Exactly solvable pieces for the SU(3) Heisenberg model on the triangle-decorated triakis triangular lattice, J = (1, 1, 1/4, 1/2, 3/4)

SU(3) spins, each with three colours, sit on the infinite triakis triangular lattice with an extra site joined to both ends of every bond. Its 2D cell has twelve sites (A, B1, B2, C1 to C3, D1 to D6), and A(1,0) is A shifted by (1,0) cells. Each cell's 27 bonds form five symmetry classes:
class 1, J₁ = 1: A–A(1,0), A–A(0,1), A–A(1,−1) (original bonds, making a connected net)
class 2, J₂ = 1: A–C1, A–C1(1,0), A–C2, A–C2(0,−1), A–C3, A–C3(1,−1) (making a connected net)
class 3, J₃ = 1/4: A–B1, A–B1(−1,0), A–B1(0,−1), A–B2, A–B2(1,0), A–B2(0,1) (original bonds, making a connected net)
class 4, J₄ = 1/2: A–D1, A–D2, A–D3(−1,0), A–D4, A–D5(1,0), A–D6 (making six-arm stars)
class 5, J₅ = 3/4: B1–D2, B1–D3, B1–D4(0,1), B2–D1, B2–D5, B2–D6(0,−1) (making three-arm stars)
H = Σ J Pᵢⱼ counts each bond once, and Pᵢⱼ swaps two sites' colours. Bound the ground-state energy per site, e.

Decimal bounds are rounded outwards (lower ones down, upper ones up). Gaps and percentages come from the printed numbers.

Let pₖ be the mean of ⟨P⟩ over class k. The classes have 1/4, 1/2, 1/2, 1/2 and 1/2 bonds per site, so e = (1/4)p₁ + (1/2)p₂ + (1/8)p₃ + (1/4)p₄ + (3/8)p₅. An operator inequality on a small piece, averaged over its symmetry copies, constrains p₁, p₂, p₃, p₄ and p₅ in any state. Minimizing e under such constraints gives a lower bound. A piece's sites are numbered as listed. The sum C of all swaps within a set equals Σ (column − row) over the boxes of its Young diagram, which has at most three rows, and subsets' diagrams combine by the Littlewood–Richardson rule. Diagrams are given by row lengths, in the order of the C terms.

Single bonds allow −1 ≤ p₁, p₂, p₃, p₄, p₅ ≤ 1, so e ≥ −3/2, with the optimum p = (−1, −1, −1, −1, −1).

Stars.
(a) On the four-arm star {B1, A, D2, D3, D4(0,1)}, P₁₂+P₁₃+P₁₄+P₁₅ = C(1…5) − C(2…5) has minimum −2, at [2,2,1] [2,2] (C = −2, 0) and [3,1,1] [3,1] (C = 0, 2), and next −1, at [4,1] [4] (C = 5, 6). Its bonds 1–2 (class 3) and 1–3, 1–4, 1–5 (class 5) give p₃ + 3p₅ ≥ −2, which the last optimum's −4 violates.
(b) On the twelve-arm star {A, C1, C2, C3, D1, D2, D4, D6, C1(1,0), C2(0,−1), D3(−1,0), D5(1,0), C3(1,−1)}, P₁₂+P₁₃+P₁₄+P₁₅+P₁₆+P₁₇+P₁₈+P₁₉+P₁,₁₀+P₁,₁₁+P₁,₁₂+P₁,₁₃ = C(1…13) − C(2…13) has minimum −2, at [6,6,1] [6,6] (C = 22, 24), [7,5,1] [7,5] (C = 24, 26), [8,4,1] [8,4] (C = 28, 30) and others, and next −1. Its six class-2 and six class-4 bonds give 6p₂ + 6p₄ ≥ −2, which the last optimum's −12 violates.
(c) The twelve-arm star {A, C1, C2, C3, A(1,0), A(−1,0), A(0,1), A(0,−1), C1(1,0), C2(0,−1), A(1,−1), A(−1,1), C3(1,−1)} has the levels of (b). Its six class-1 and six class-2 bonds give 6p₁ + 6p₂ ≥ −2, which the last optimum's −12 violates.
By (a), (b) and (c), e = (1/8)(p₃ + 3p₅) + (1/24)(6p₂ + 6p₄) + (1/24)(6p₁ + 6p₂) ≥ −1/4 − 1/12 − 1/12 = −5/12, now at p = (0, −1/3, 0, 0, −2/3).

Simplices.
(d) On the tetrahedron {A, B1, A(1,0), A(0,1)}, P₁₂+P₁₃+P₁₄+P₂₃+P₂₄+P₃₄ = C(1…4) has minimum −2, at [2,1,1], and next 0, at [2,2]. Its bonds 1–3, 1–4, 3–4 (class 1) and 1–2, 2–3, 2–4 (class 3) give 3p₁ + 3p₃ ≥ −2, which the last optimum's 0 satisfies.
They gain nothing, as p = (0, −1/3, 0, 0, −2/3) still satisfies all 5 inequalities kept for these pieces. The others aren't listed here.

Complete multipartite pieces.
(e) On the square {A, B1, D2, A(1,0)} (opposite corners first), P₁₃+P₁₄+P₂₃+P₂₄ = C(1…4) − C(3,4) − C(1,2) has minimum −2, at [2,1,1] [2] [1,1] (C = −2, 1, −1) and [2,2] [2] [2] (C = 0, 1, 1), up to swapping like groups of sites, and next 0, for example at [2,1,1] [1,1] [1,1] (C = −2, −1, −1). Its bonds 1–4 (class 1), 2–4 (class 3), 1–3 (class 4) and 2–3 (class 5) give p₁ + p₃ + p₄ + p₅ ≥ −2, which the last optimum's −2/3 satisfies.
They gain nothing, as p = (0, −1/3, 0, 0, −2/3) still satisfies all 19 inequalities kept for these pieces. The others aren't listed here.

Pieces with weighted inner bonds gain nothing, as p = (0, −1/3, 0, 0, −2/3) still satisfies all 83 inequalities kept for these pieces, which aren't listed here.

Trial states give upper bounds.
A group of n sites, antisymmetrized in n colours, has P = −1 inside. Between groups of n and m sites with s colours in common, ⟨P⟩ = s/(nm).
Colour {A, C3, C2(0,−1)} with 1,2,3, {B1, D2, D3} with 1,2,3, {B2, D1, D5} with 1,2,3, {C1} with 1, {D4} with 1 and {D6} with 1, and repeat in every cell. Then p₁ = 1/3, p₂ = (2 × (−1) + 4 × 1/3)/6 = −1/9, p₃ = 1/3, p₄ = 1/3 and p₅ = (4 × (−1) + 2 × 1/3)/6 = −5/9, so e ≤ −1/18 < −0.0555.
Random colours have e = 1/2, and the trial state gains 5/9 on that.

Each row keeps the pieces above it, except in the last column. Gaps run from the exact fractions above to the −1/18 of the trial state, relative to that gain.
pieces added | inequalities kept for these pieces (the strongest for each left side) | e ≥ | gap | e ≥ from these and single bonds
single bonds | 10 | −1.5000 | 260% | −1.5000
stars | 22 | −0.4167 | 65% | −0.4167
simplices | 5 | −0.4167 | 65% | −1.3334
complete multipartite pieces | 19 | −0.4167 | 65% | −1.1250
pieces with weighted inner bonds | 83 | −0.4167 | 65% | −0.9050
The last column also rests on:
  2p₁ + 2p₂ ≥ −2, from equal weights on the square {A, A(1,0), A(0,1), C1(1,0)} (opposite corners first)
  −p₁ + 4p₂ ≥ −3, from weights 2 (1–2, 1–3) and −1 (2–3) on the triangle {C1, A, A(−1,0)}
  −p₃ + 2p₄ + 2p₅ ≥ −3, from weights 2 (1–2, 1–3) and −1 (2–3) on the triangle {D1, A, B2}
  9p₁ + 4p₂ ≥ −5, from weights 2 (1–3, 1–4, 1–5, 2–3, 2–4, 2–5) and 1 (1–2) on the 5-site piece {A, A(1,0), A(0,1), C1(1,0), A(1,−1)}
  3p₁ + 9p₃ + 9p₅ ≥ −6, from weights 3 (1–2, 1–3, 1–4, 1–5, 1–6, 1–7) and 1 (5–6, 5–7, 6–7) on the 7-site piece {B1, D2, D3, D4(0,1), A, A(1,0), A(0,1)}
  12p₁ + 4p₂ + 10p₃ ≥ −6, from weights 4 (1–2), 2 (1–3, 1–4, 1–5, 1–6, 1–7, 2–3, 2–4, 2–5, 2–6, 2–7) and 1 (4–5, 6–7) on the 7-site piece {A, A(1,0), C1(1,0), B1, A(0,1), B2(1,0), A(1,−1)}
  for simplices, e = (1/8)p₁ + (1/2)p₂ + (1/4)p₄ + (3/8)p₅ + (1/24)(3p₁ + 3p₃) ≥ −1/8 − 1/2 − 1/4 − 3/8 − 1/12 = −4/3
  for complete multipartite pieces, e = (3/8)p₂ + (1/8)p₄ + (1/4)p₅ + (1/8)(p₁ + p₃ + p₄ + p₅) + (1/16)(2p₁ + 2p₂) ≥ −3/8 − 1/8 − 1/4 − 1/4 − 1/8 = −9/8
  for pieces with weighted inner bonds, e = (229/2400)(−p₁ + 4p₂) + (1/8)(−p₃ + 2p₄ + 2p₅) + (41/2400)(9p₁ + 4p₂) + (1/72)(3p₁ + 9p₃ + 9p₅) + (1/80)(12p₁ + 4p₂ + 10p₃) ≥ −229/800 − 3/8 − 41/480 − 1/12 − 3/40 = −181/200
Of the inequalities kept in all rows together, 118 aren't printed above, as no bound in the table needs them.

So −0.4167 ≤ e ≤ −0.0555. The trial state leaves slack 2/3 in (a), 10/3 in (b) and 10/3 in (c). Multiplied by 1/8, 1/24 and 1/24, that is 23%, 38% and 38% of the gap of 13/36 (99% in all, owing to rounding). With e ≤ −1/18, single bonds and the lettered inequalities force p₅ ≤ 0.630.

With unweighted pieces alone, the bound depends on the number of colours as follows:
colours | inequalities that decide | e ≥
2 | 3p₅ ≥ −1 (three-arm star); 6p₂ + 6p₄ ≥ −1 (twelve-arm star); 6p₁ + 6p₂ + 6p₄ ≥ −1 (18-arm star); p₁ + 2p₂ ≥ 0 (triangle); p₃ + p₄ + p₅ ≥ 0 (triangle) | −5/48
3 | p₃ + 3p₅ ≥ −2 (four-arm star); 6p₂ + 6p₄ ≥ −2 (twelve-arm star); 6p₁ + 6p₂ ≥ −2 (twelve-arm star) | −5/12
4 | p₃ + 3p₅ ≥ −3 (four-arm star); 6p₂ + 6p₄ ≥ −3 (twelve-arm star); 6p₁ + 6p₂ ≥ −3 (twelve-arm star) | −5/8
5 | p₅ ≥ −1 (bond); 6p₂ + 6p₄ ≥ −4 (twelve-arm star); 6p₁ + 6p₂ ≥ −4 (twelve-arm star); 6p₂ + 6p₃ + 6p₄ ≥ −4 (18-arm star) | −17/24
6 | p₅ ≥ −1 (bond); 6p₂ + 6p₄ ≥ −5 (twelve-arm star); 6p₁ + 6p₂ ≥ −5 (twelve-arm star); 6p₂ + 6p₃ + 6p₄ ≥ −5 (18-arm star) | −19/24
8 | p₂ ≥ −1 (bond); p₅ ≥ −1 (bond); 6p₁ + 6p₂ + 6p₄ ≥ −7 (18-arm star); 6p₁ + 6p₂ + 6p₃ + 6p₄ ≥ −7 (24-arm star) | −11/12